A local energy with a node for a well between two plateaus

(a) A particle on the line has H = −d²/dx² + V with V = 2 tanh³x + 8 tanh²x (ħ²/2m = 1). E₀ < E₁ < … are its levels. Bound the excited level E₁.
(b) As in (a), with V = 2 tanh³x + 20 tanh²x.
(c) As in (a), with V = 2 tanh³x + 36 tanh²x.

Bounds are rounded outwards (lower ones down, upper ones up). Gaps and percentages come from the rounded numbers as printed.

(a) Put t = tanh x ∈ (−1, 1), so that t′ = 1 − t² and V = 2t³ + 8t², which tends to 6 on the left and 10 on the right.

Let ξ = P exp(−∫W dx) have one node. States that vanish at ξ's node form a subspace of codimension one, on which Barta's argument works on each side, so E₁ ≥ inf U with U = Hξ/ξ = V + W′ − W² + (2WP′ − P″)/P. W is chosen to cancel the pole, and primes mean d/dx.

Take P = t + 1/5 and W = 13t/10 + 23/50. Then
  2WP′ − P″ = −23t³/5 − 23t²/25 + 23t/5 + 23/25 = (23/5 − 23t²/5)(t + 1/5)
  V + W′ − W² = 2t³ + 501t²/100 − 299t/250 + 2721/2500
  U = 2t³ + 41t²/100 − 299t/250 + 14221/2500
  U − 21/4 = 2t³ + 41t²/100 − 299t/250 + 274/625 = (t − 2/5)²(2t + 201/100) + (23t/250 + 73/625) ≥ 0
so E₁ ≥ 21/4 = 5.25.

Upper bound. The eigenvalues of H on any two-dimensional subspace, its Ritz values, lie above E₀ and E₁ in turn. Take φ = e^(−2x/3) (sech x)^(4/3) and the orthogonal χ = (t + 1/2)φ. Matrix elements are taken as (g, Hh) = ∫(g′h′ + Vgh). Averaging over the normalized φ², (n + 8/3)⟨tⁿ⁺¹⟩ = n⟨tⁿ⁻¹⟩ − (4/3)⟨tⁿ⟩, so ⟨t⟩ = −1/2, ⟨t²⟩ = 5/11, ⟨t³⟩ = −53/154, ⟨t⁴⟩ = 421/1309 and ⟨t⁵⟩ = −709/2618. Then
  (φ, Hφ) = ⟨2t³ + 88t²/9 + 16t/9 + 4/9⟩ = −53/77 + 40/9 − 8/9 + 4/9 = 255/77
  (φ, Hχ) = ⟨2t⁴ + 109t³/9 + 22t²/3 − 4/9⟩ = 842/1309 − 5777/1386 + 10/3 − 4/9 = −1665/2618
  (χ, Hχ) = ⟨2t⁵ + 139t⁴/9 + 265t³/18 + 2t²/3 − 16t/9 + 4/9⟩ = −709/1309 + 58519/11781 − 14045/2772 + 10/33 + 8/9 + 4/9 = 5211/5236
  ‖χ‖² = ⟨t² + t + 1/4⟩ = 5/11 − 1/2 + 1/4 = 9/44
The Ritz values solve (E − 255/77)(E − 579/119) = 308025/155771, so E₀ ≤ 5352/1309 − √((1017/1309)² + 308025/155771) < 2.483 and E₁ ≤ 5352/1309 + √((1017/1309)² + 308025/155771) < 5.696.

So 5.250 ≤ E₁ ≤ 5.696, a gap of 13% of the spacing E₁ − E₀ (3.34). Numerically (uncertified) E₁ ≈ 5.6783. On the same scale the lower bound misses it by 13%, and the upper by 0.53%.

(b) Put t = tanh x ∈ (−1, 1), so that t′ = 1 − t² and V = 2t³ + 20t², which tends to 18 on the left and 22 on the right.

Take P = t + 1/16 and W = 3t + 1/4. Then
  2WP′ − P″ = −8t³ − t²/2 + 8t + 1/2 = (8 − 8t²)(t + 1/16)
  V + W′ − W² = 2t³ + 8t² − 3t/2 + 47/16
  U = 2t³ − 3t/2 + 175/16
  U − 167/16 = 2t³ − 3t/2 + 1/2 = 2(t + 1)(t − 1/2)² ≥ 0
so E₁ ≥ 167/16 > 10.43.

Upper bound. Take φ = e^(−x/4) sech³x and the orthogonal χ = (t + 1/12)φ. Averaging over the normalized φ², (n + 6)⟨tⁿ⁺¹⟩ = n⟨tⁿ⁻¹⟩ − (1/2)⟨tⁿ⟩, so ⟨t⟩ = −1/12, ⟨t²⟩ = 25/168, ⟨t³⟩ = −27/896, ⟨t⁴⟩ = 827/16128 and ⟨t⁵⟩ = −943/64512. Then
  (φ, Hφ) = ⟨2t³ + 29t² + 3t/2 + 1/16⟩ = −27/448 + 725/168 − 1/8 + 1/16 = 805/192
  (φ, Hχ) = ⟨2t⁴ + 193t³/6 + 25t²/6 − 45t/16 − 47/192⟩ = 827/8064 − 1737/1792 + 625/1008 + 15/64 − 47/192 = −4147/16128
  (χ, Hχ) = ⟨2t⁵ + 109t⁴/3 + 529t³/72 − 67t²/9 − 47t/48 + 2209/2304⟩ = −943/32256 + 90143/48384 − 1587/7168 − 1675/1512 + 47/576 + 2209/2304 = 99671/64512
  ‖χ‖² = ⟨t² + t/6 + 1/144⟩ = 25/168 − 1/72 + 1/144 = 143/1008
The Ritz values solve (E − 805/192)(E − 697/64) = 120263/258048, so E₀ ≤ 181/24 − √((643/192)² + 120263/258048) < 4.13 and E₁ ≤ 181/24 + √((643/192)² + 120263/258048) < 10.96.

So 10.43 ≤ E₁ ≤ 10.96, a gap of 7.6% of the spacing E₁ − E₀ (6.96). Numerically (uncertified) E₁ ≈ 10.949. On the same scale the lower bound misses it by 7.5%, and the upper by 0.16%.

(c) Put t = tanh x ∈ (−1, 1), so that t′ = 1 − t² and V = 2t³ + 36t², which tends to 34 on the left and 38 on the right.

Take P = t + 1/60 and W = 53t/12 + 13/144. Then
  2WP′ − P″ = −65t³/6 − 13t²/72 + 65t/6 + 13/72 = (65/6 − 65t²/6)(t + 1/60)
  V + W′ − W² = 2t³ + 1739t²/144 − 689t/864 + 91415/20736
  U = 2t³ + 179t²/144 − 689t/864 + 316055/20736
  U − 151/10 = (t − 1/4)²(2t + 1017/496) + (215/1116)(t + 4/15)² ≥ 0
so E₁ ≥ 151/10 = 15.1.

Upper bound. Take φ = (sech x)^(9/2) and the orthogonal χ = tφ. Averaging over the normalized φ², (n + 9)⟨tⁿ⁺¹⟩ = n⟨tⁿ⁻¹⟩, so ⟨t⟩ = 0, ⟨t²⟩ = 1/10, ⟨t³⟩ = 0, ⟨t⁴⟩ = 1/40 and ⟨t⁵⟩ = 0. Then
  (φ, Hφ) = ⟨2t³ + 225t²/4⟩ = 45/8
  (φ, Hχ) = ⟨2t⁴ + 243t³/4 − 9t/2⟩ = 1/20
  (χ, Hχ) = ⟨2t⁵ + 265t⁴/4 − 11t² + 1⟩ = 53/32 − 11/10 + 1 = 249/160
  ‖χ‖² = ⟨t²⟩ = 1/10
The Ritz values solve (E − 45/8)(E − 249/16) = 1/40, so E₀ ≤ 339/32 − √((159/32)² + 1/40) < 5.623 and E₁ ≤ 339/32 + √((159/32)² + 1/40) < 15.566.

So 15.100 ≤ E₁ ≤ 15.566, a gap of 4.7% of the spacing E₁ − E₀ (10.0). Numerically (uncertified) E₁ ≈ 15.5477. On the same scale the lower bound misses it by 4.5%, and the upper by 0.18%.